The ground-state spin of Mn₁₇ as a sawtooth chain of 8 triangles

All 17 sites are Mn²⁺ (s = 5/2). H = Σ J Sᵢ·Sⱼ over 24 bonds (model values, cm⁻¹):
J = 2 on the path 1–2–…–17, 1–3, 3–5, 5–7, 7–9, 9–11, 11–13, 13–15, 15–17
Without diagonalizing, which total spin from 1/2 to 85/2 has the least energy E(S)? M is the total Sᶻ.

Bounds are rounded outwards (lower ones down, upper ones up). Differences and the percentage come from the printed bounds.

Lieb–Mattis fails on the loop 1–2–3–1, with its 3 antiferromagnetic bonds. A best collinear state turns 3, 7, 11, 15 down and frustrates 1–2, 4–5, 5–6, 8–9, 9–10, 12–13, 13–14, 16–17, for an energy −300 + 2×100 = −100 and |M| = 45/2. Others tie with it at |M| = 5/2, 15/2, 25/2 and 35/2. A matrix-product state certifies E(1/2) ≤ −183.9. Any sector with a lower bound above that is out.

Split H − 6M into solvable pieces, whose minima add up to a lower bound. S(A) sums the spins on the sites A. M′ is a piece's own M:
  S(1,2,3)² − 5M′ is least at spin 3/2: 3.75 − 5×(3/2) = −3.75; likewise S(15,16,17)²
  S(3,4,5)² − 3M′ is least at spin 1/2: 0.75 − 3×(1/2) = −0.75; likewise S(13,14,15)²
  S(5,6,7)² − 3M′ is least at spin 1/2: 0.75 − 3×(1/2) = −0.75; likewise S(11,12,13)²
  S(7,8,9)² − 3M′ is least at spin 1/2: 0.75 − 3×(1/2) = −0.75; likewise S(9,10,11)²
The pieces' fields total 5 on 1, 2, 16, 17; 5 + 3 = 8 on 3, 15; 3 on 4, 6, 8, 10, 12, 14; 2×3 = 6 on 5, 7, 9, 11, 13. The field missing or in excess on single spins costs at most 4×1×(5/2) + 2×2×(5/2) + 6×3×(5/2) = 65. Subtract the squares' s(s+1) terms, 210. The sum is −2×3.75 − 2×0.75 − 2×0.75 − 2×0.75 − 65 − 210 = −287, so at M = S, E(S) ≥ −287 + 6S. That reaches −183.9 at S ≈ 17.18, and excludes S ≥ 35/2.

A moment bound minimizes ⟨H⟩ requiring only ⟨O†O⟩ ≥ 0 for spin polynomials O of a given degree, and that S² acts as S(S+1) in the moments used. Optimality adds two facts about a sector's lowest state: ⟨[H, Sᵢ·Sⱼ×Sₖ]⟩ = 0, and ⟨[O, [H, O]]⟩ ≥ 0 for O = Σ c Sᵢ·Sⱼ. Certified bounds on E(S) (costs are for S = 1/2), with a dash where one wasn't run:
S | multiplets | degree 1 (57 moments, <0.1 s) ≥ | degree 2 (3091, 14 s) ≥ | + optimality (3091, 22 s) ≥ | trial ≤
1/2 | 1.8×10¹⁰ | −210.01 | −190.14 | −188.60 | −183.90
3/2 | 3.5×10¹⁰ | −210.01 | −190.16 | −188.60 | −183.86
5/2 | 5.1×10¹⁰ | −210.01 | −190.16 | −188.61 | −183.84
7/2 | 6.3×10¹⁰ | −210.01 | −190.16 | −188.60 | −183.80
9/2 | 7.3×10¹⁰ | −210.01 | −190.13 | −188.58 | −183.74
11/2 | 7.8×10¹⁰ | −210.01 | −190.02 | −188.51 | −183.56
13/2 | 8.1×10¹⁰ | −210.01 | −189.73 | −188.29 | −183.53
15/2 | 8.0×10¹⁰ | −210.01 | −189.15 | −187.80 | −183.41
17/2 | 7.6×10¹⁰ | −210.01 | −188.20 | −186.94 | −182.43
19/2 | 7.1×10¹⁰ | −210.01 | −186.82 | −185.64 | −181.45
21/2 | 6.3×10¹⁰ | −209.98 | −184.98 | −183.88 | –
23/2 | 5.5×10¹⁰ | −209.53 | −182.67 | – | –
25/2 | 4.7×10¹⁰ | −208.54 | −179.87 | – | –
27/2 | 3.9×10¹⁰ | −207.01 | −176.58 | – | –
29/2 | 3.1×10¹⁰ | −204.95 | −172.79 | – | –
31/2 | 2.4×10¹⁰ | −202.36 | −168.51 | – | –
33/2 | 1.8×10¹⁰ | −199.26 | −163.73 | – | –
The spins not listed are already excluded.

Degree 1 removes none; degree 2 removes S = 23/2 to 33/2; optimality removes S = 21/2. E(1/2) is enclosed to 4.7 cm⁻¹ (2.6% of 183.9). The bounds don't decide among S = 1/2 to 19/2. The trial energy for S = 3/2 is 0.04 cm⁻¹ above that for 1/2, and E(3/2) is enclosed to 4.74.

Uncertified, symmetrized ⟨Sᵢ·Sⱼ⟩ at S = 1/2 in the last relaxation (trial state in brackets), for one bond of each symmetry class: −5.42 (−5.75) on 1–2, −3.47 (−3.21) on 1–3, −4.03 (−4.08) on 3–4, −2.56 (−2.42) on 3–5, −4.84 (−4.68) on 4–5, −4.61 (−4.42) on 5–6, −2.71 (−2.65) on 5–7, −4.37 (−4.23) on 6–7, −4.46 (−4.50) on 7–8, −2.65 (−2.67) on 7–9, −4.56 (−4.14) on 8–9.